Two-electron density-matrix bounds for cyclic CH₃BS, (10e, 9o)

The model geometry is Cs, with these bond lengths in Å: C–S 1.87; B–C 1.54; B–S 1.74; C–H1, C–H2 1.09; B–H3 1.19. Angles: H1–C–B 121°, H3–B–C 149°. Dihedrals: H1–C–B–S −102°, S–C–B–H3 180°. H is the Coulomb Hamiltonian of 10 electrons in the 9 natural orbitals of a ¹A′ CASSCF/def2-SVP solution, with 10 inner orbitals (9 a′, 1 a″) kept full. This finite model is defined by its integrals in double precision, and its lower bounds say nothing about the continuum.

Orbitals (Cs labels; main atomic weights):
1 (a′): on S; S 3p 64%, S 3s 22%
2 (a″): mixed; S 3p 68%, B 2p 14%
3 (a′): σ(C–H, B–H); H1/H2 1s 23%, H3 1s 22%, C 2p 15%
4 (a′): σ(C–H, B–H); H3 1s 26%, H1/H2 1s 21%, B 2p 17%
5 (a″): σ(C–H); C 2p 43%, H1/H2 1s 40%
6 (a″): mixed; B 2p 38%, H1/H2 1s 18%, non-valence 23%
7 (a′): σ*(C–H); H1/H2 1s 52%, C 2s 28%
8 (a′): σ*(B–H3); H3 1s 48%, B 2s 30%
9 (a″): σ*(C–H); H1/H2 1s 37%, C 2p 31%, non-valence 15%

The determinant Φ with occupations |222220000⟩ lies at −461.6383 hartree. E is H's lowest singlet eigenvalue, in millihartree (mEh) from there, and −E will be called the correlation energy. How closely does each positivity condition bound E, and what does it forbid?

Energy bounds are rounded outwards (lower ones down, upper ones up). The gaps and percentages that follow come from the printed numbers, and are rounded down where marked ≥.

⟨H⟩ is linear in the one- and two-electron density matrices (the moments), so its minimum under conditions that every state obeys is a lower bound, here certified in interval arithmetic. The minimizing moments are called the optimum. With annihilators a, occupations n = a†a and their total N, ⟨B†B⟩ ≥ 0 for any linear combination B of monomials aa (D), a†a† (Q) or a†a (G). For aaa (T1) or a†aa (T2), the three-electron terms cancel in ⟨B†B + BB†⟩ ≥ 0. The moments are spin-invariant, and obey the sum rules ⟨X(N − 10)⟩ = ⟨XS_z⟩ = 0 for X = 1 or a†a. So the 10 electrons form 15 singlet and 30 triplet pairs, and the 8 holes 10 and 18. The 906 distinct moments fill blocks of these sizes.
operators | A′ | A″
D, Q, spin 0 | 25 | 20
D, Q, spin 1 | 16 | 20
G, spin 0 | 41 | 40
G, spin 1 | 41 | 40
T1, spin 1/2 | 120 | 120
T1, spin 3/2 | 40 | 44
T2, spin 1/2 | 365 | 364
T2, spin 3/2 | 160 | 164

H couples Φ by V = 63 mEh to a function with occupations |202222000⟩ that lies Δ = 1142 above it, so those two alone reach about Δ/2 − √(V² + Δ²/4) = −3.5. Full CI (2,676 ¹A′ functions) gives a state Ψ with the leading weights |222220000⟩ 0.964, |202222000⟩ 0.0038, |221120020⟩ 0.0038, |221210101⟩ 0.0028, |222110101⟩ 0.0024, |222020020⟩ 0.0024 and occupations 1.994, 1.985, 1.984, 1.983, 1.979, 0.023, 0.018, 0.017, 0.016. Ψ proves E ≤ −58.7691 and is numerically exact, so a lower bound's gap to that is its own slack. Among cheaper upper bounds, CISD (121 functions) gives −57.18, CISDT (541 functions) gives −57.24 and CISDTQ (1,395 functions) gives −58.7530.

In the ladder, Pauli caps each spin orbital at one electron. An eigenvalue is the least value of a condition's mean square over B with coefficients of norm 1, and the last column has those below −10⁻⁵ of the next two conditions, at each optimum.
conditions | E ≥ | gap | gap over −E | seconds | eigenvalues
D | −5362 | 5303.2309 | 9024% | 0.6 | Q −4.0, G −20
D+Pauli | −3668 | 3609.2309 | 6141% | 0.5 | Q −1.0, G −7.1
DQ | −150.1 | 91.3309 | 155% | 0.6 | G −0.54, T1 −0.081
DG | −64.64 | 5.8709 | 10% | 0.8 | Q −0.018, T1 −0.014
DQG | −61.53 | 2.7609 | 4.7% | 0.9 | T1 −0.0029, T2 −0.0055
DQG+T1 | −59.373 | 0.6039 | 1.0% | 1.8 | T2 −0.0037
DQG+T2 | −58.7988 | 0.0297 | 0.051% | 12 | –
DQG+T1+T2 | −58.7988 | 0.0297 | 0.051% | 14 | –

D alone lets orbital 3 [σ(C–H, B–H)] hold 4.21 electrons, and Pauli closes 32% of the D gap.

The D+Pauli optimum violates Q, for example on orbital 1 [on S]. For B = a†₁↑a†₁↓, B†B = (1−n₁↑)(1−n₁↓) = 1 − n₁↑ − n₁↓ + n₁↑n₁↓ has the mean 0.003 in Ψ, but −0.992 in that optimum. In all, Q closes 97% of the D+Pauli gap. Imposing this inequality alone gives E ≥ −3466, or 5.7% of the gain from Q.

The DQ optimum violates G, for example on orbitals 3, 4 [σ(C–H, B–H)]. For B = a†₄↑a₃↑, B†B = n₃↑(1−n₄↑) = n₃↑ − n₃↑n₄↑ has the mean 0.008 in Ψ, but −0.013 in that optimum. In all, G closes 97% of the DQ gap. Imposing this inequality alone gives E ≥ −149.6, or 0.6% of the gain from G. All of G on these 2 orbitals gives E ≥ −149.3, or 0.9% of that gain.

The DG optimum violates Q, for example on orbitals 1 [on S] and 2, 6 [mixed]. Take B₁ = a†₆↑a†₆↓, B₂ = a†₂↑a†₂↓ and B₃ = a†₁↑a†₁↓.
rounded mean of | Ψ | DG
B₁†B₁ = (1−n₆↑)(1−n₆↓) = 1 − n₆↑ − n₆↓ + n₆↑n₆↓ | 0.9854 | 0.9838
B₂†B₂ = (1−n₂↑)(1−n₂↓) = 1 − n₂↑ − n₂↓ + n₂↑n₂↓ | 0.0051 | 0.0052
B₃†B₃ = (1−n₁↑)(1−n₁↓) = 1 − n₁↑ − n₁↓ + n₁↑n₁↓ | 0.0027 | 0.0027
B₁†B₂ = a₆↓a₆↑a†₂↑a†₂↓ = a†₂↑a†₂↓a₆↓a₆↑ | −0.0617 | −0.0731
B₁†B₃ = a₆↓a₆↑a†₁↑a†₁↓ = a†₁↑a†₁↓a₆↓a₆↑ | −0.0426 | −0.0585
B₂†B₃ = a₂↓a₂↑a†₁↑a†₁↓ = a†₁↑a†₁↓a₂↓a₂↑ | 0.0036 | −0.0002
For B = B₁ + 6B₂ + 6B₃, the last column gives ⟨B†B⟩ = 0.9838 + 36×0.0052 + 36×0.0027 − 12×0.0731 − 12×0.0585 − 72×0.0002 = −0.3254, against 0.2738 in Ψ. In all, Q closes 53% of the DG gap. Imposing this 3×3 block alone gives E ≥ −64.40, or 7.7% of the gain from Q. All of Q on these 3 orbitals gives E ≥ −64.35, or 9.3% of that gain.

The DQG optimum violates T1, for example on orbitals 3, 4 [σ(C–H, B–H)], 6 [mixed] and 8 [σ*(B–H3)]. Take B₁ = a₈↑a₆↑a₄↓ and B₂ = a₈↑a₆↑a₃↓ (braces are anticommutators).
rounded mean of | Ψ | DQG
{B₁†, B₁} = n₄↓n₆↑n₈↑ + (1−n₄↓)(1−n₆↑)(1−n₈↑) = 1 − n₄↓ − n₆↑ − n₈↑ + n₄↓n₆↑ + n₄↓n₈↑ + n₆↑n₈↑ | 0.0035 | 0.0032
{B₂†, B₂} = n₃↓n₆↑n₈↑ + (1−n₃↓)(1−n₆↑)(1−n₈↑) | 0.0041 | 0.0016
{B₁†, B₂} = [n₆↑n₈↑ − (1−n₆↑)(1−n₈↑)]a†₄↓a₃↓ = −(1 − n₆↑ − n₈↑)a†₄↓a₃↓ | 0.0036 | 0.0030
In the last column the cross term's size exceeds the Cauchy–Schwarz limit √(0.0032×0.0016) = 0.0023. For B = B₁ − B₂, ⟨B†B + BB†⟩ = 0.0032 + 0.0016 − 2×0.0030 = −0.0012, against 0.0004 in Ψ. In all, T1 closes 78% of the DQG gap. Imposing this 2×2 block alone gains next to nothing. All of T1 on these 4 orbitals gives E ≥ −61.49, or 1.9% of the gain from T1.

The DQG optimum violates T2, for example on orbitals 2 [mixed], 3, 4 [σ(C–H, B–H)] and 8 [σ*(B–H3)]. Take B₁ = a†₂↓a₈↓a₄↑ and B₂ = a†₂↓a₈↓a₃↑.
rounded mean of | Ψ | DQG
{B₁†, B₁} = (1−n₂↓)n₄↑n₈↓ + n₂↓(1−n₄↑)(1−n₈↓) = n₂↓ − n₂↓n₄↑ − n₂↓n₈↓ + n₄↑n₈↓ | 0.00369 | 0.00236
{B₂†, B₂} = (1−n₂↓)n₃↑n₈↓ + n₂↓(1−n₃↑)(1−n₈↓) | 0.00434 | 0.00216
{B₁†, B₂} = [(1−n₂↓)n₈↓ − n₂↓(1−n₈↓)]a†₄↑a₃↑ = −(n₂↓ − n₈↓)a†₄↑a₃↑ | 0.00378 | 0.00262
In the last column the cross term's size exceeds the Cauchy–Schwarz limit √(0.00236×0.00216) = 0.00226. For B = B₁ − B₂, ⟨B†B + BB†⟩ = 0.00236 + 0.00216 − 2×0.00262 = −0.00072, against 0.00047 in Ψ. In all, T2 closes 99% of the DQG gap. Imposing this 2×2 block alone gains next to nothing. All of T2 on these 4 orbitals gives E ≥ −61.48, or 1.8% of the gain from T2.

The DQG+T1 optimum violates T2, for example on orbitals 1 [on S], 7 [σ*(C–H)] and 8 [σ*(B–H3)]. Take B₁ = a†₁↓a₈↑a₁↑ and B₂ = a†₁↓a₇↑a₁↑.
rounded mean of | Ψ | DQG+T1
{B₁†, B₁} = n₁↑(1−n₁↓)n₈↑ + (1−n₁↑)n₁↓(1−n₈↑) = n₁↓ − n₁↑n₁↓ + n₁↑n₈↑ − n₁↓n₈↑ | 0.000096 | 0.000130
{B₂†, B₂} = n₁↑(1−n₁↓)n₇↑ + (1−n₁↑)n₁↓(1−n₇↑) | 0.000183 | 0.000061
{B₁†, B₂} = [n₁↑(1−n₁↓) − (1−n₁↑)n₁↓]a†₈↑a₇↑ = (n₁↑ − n₁↓)a†₈↑a₇↑ | −0.000018 | −0.000095
In the last column the cross term's size exceeds the Cauchy–Schwarz limit √(0.000130×0.000061) = 0.000089. For B = 2B₁ + 3B₂, ⟨B†B + BB†⟩ = 4×0.000130 + 9×0.000061 − 12×0.000095 = −0.000071, against 0.001815 in Ψ. In all, T2 closes 95% of the DQG+T1 gap. Imposing this 2×2 block alone gains next to nothing. All of T2 on these 3 orbitals gains next to nothing.

The optima's moments, here and above, are uncertified. In this selection, n with no arrow counts both spins, and S is an orbital's spin.
rounded mean of | Ψ | DQG+T1+T2 | DQG+T1 | DQG | DQ
n₁ | 1.994 | 1.994 | 1.994 | 1.994 | 1.987
n₂ | 1.985 | 1.985 | 1.985 | 1.984 | 1.965
n₃ | 1.984 | 1.984 | 1.984 | 1.983 | 1.951
n₄ | 1.983 | 1.983 | 1.983 | 1.982 | 1.952
n₅ | 1.979 | 1.979 | 1.978 | 1.979 | 1.951
n₆ | 0.023 | 0.023 | 0.023 | 0.025 | 0.049
n₇ | 0.018 | 0.018 | 0.019 | 0.018 | 0.050
n₈ | 0.017 | 0.017 | 0.017 | 0.017 | 0.047
n₉ | 0.016 | 0.016 | 0.016 | 0.018 | 0.049
a†₆↑a†₆↓a₂↓a₂↑ | −0.062 | −0.062 | −0.061 | −0.064 | −0.149
a†₈↑a†₈↓a₄↓a₄↑ | −0.049 | −0.049 | −0.049 | −0.052 | −0.068
a†₉↑a†₉↓a₅↓a₅↑ | −0.045 | −0.045 | −0.043 | −0.044 | −0.138
S₃·S₄ | −0.004 | −0.004 | −0.003 | −0.002 | 0.011

So −58.7988 ≤ E ≤ −58.7691. CISD provably holds at least 57.18/61.53 ≥ 92.9% of the correlation energy by DQG, and 57.18/58.7988 ≥ 97.2% by DQG+T1+T2.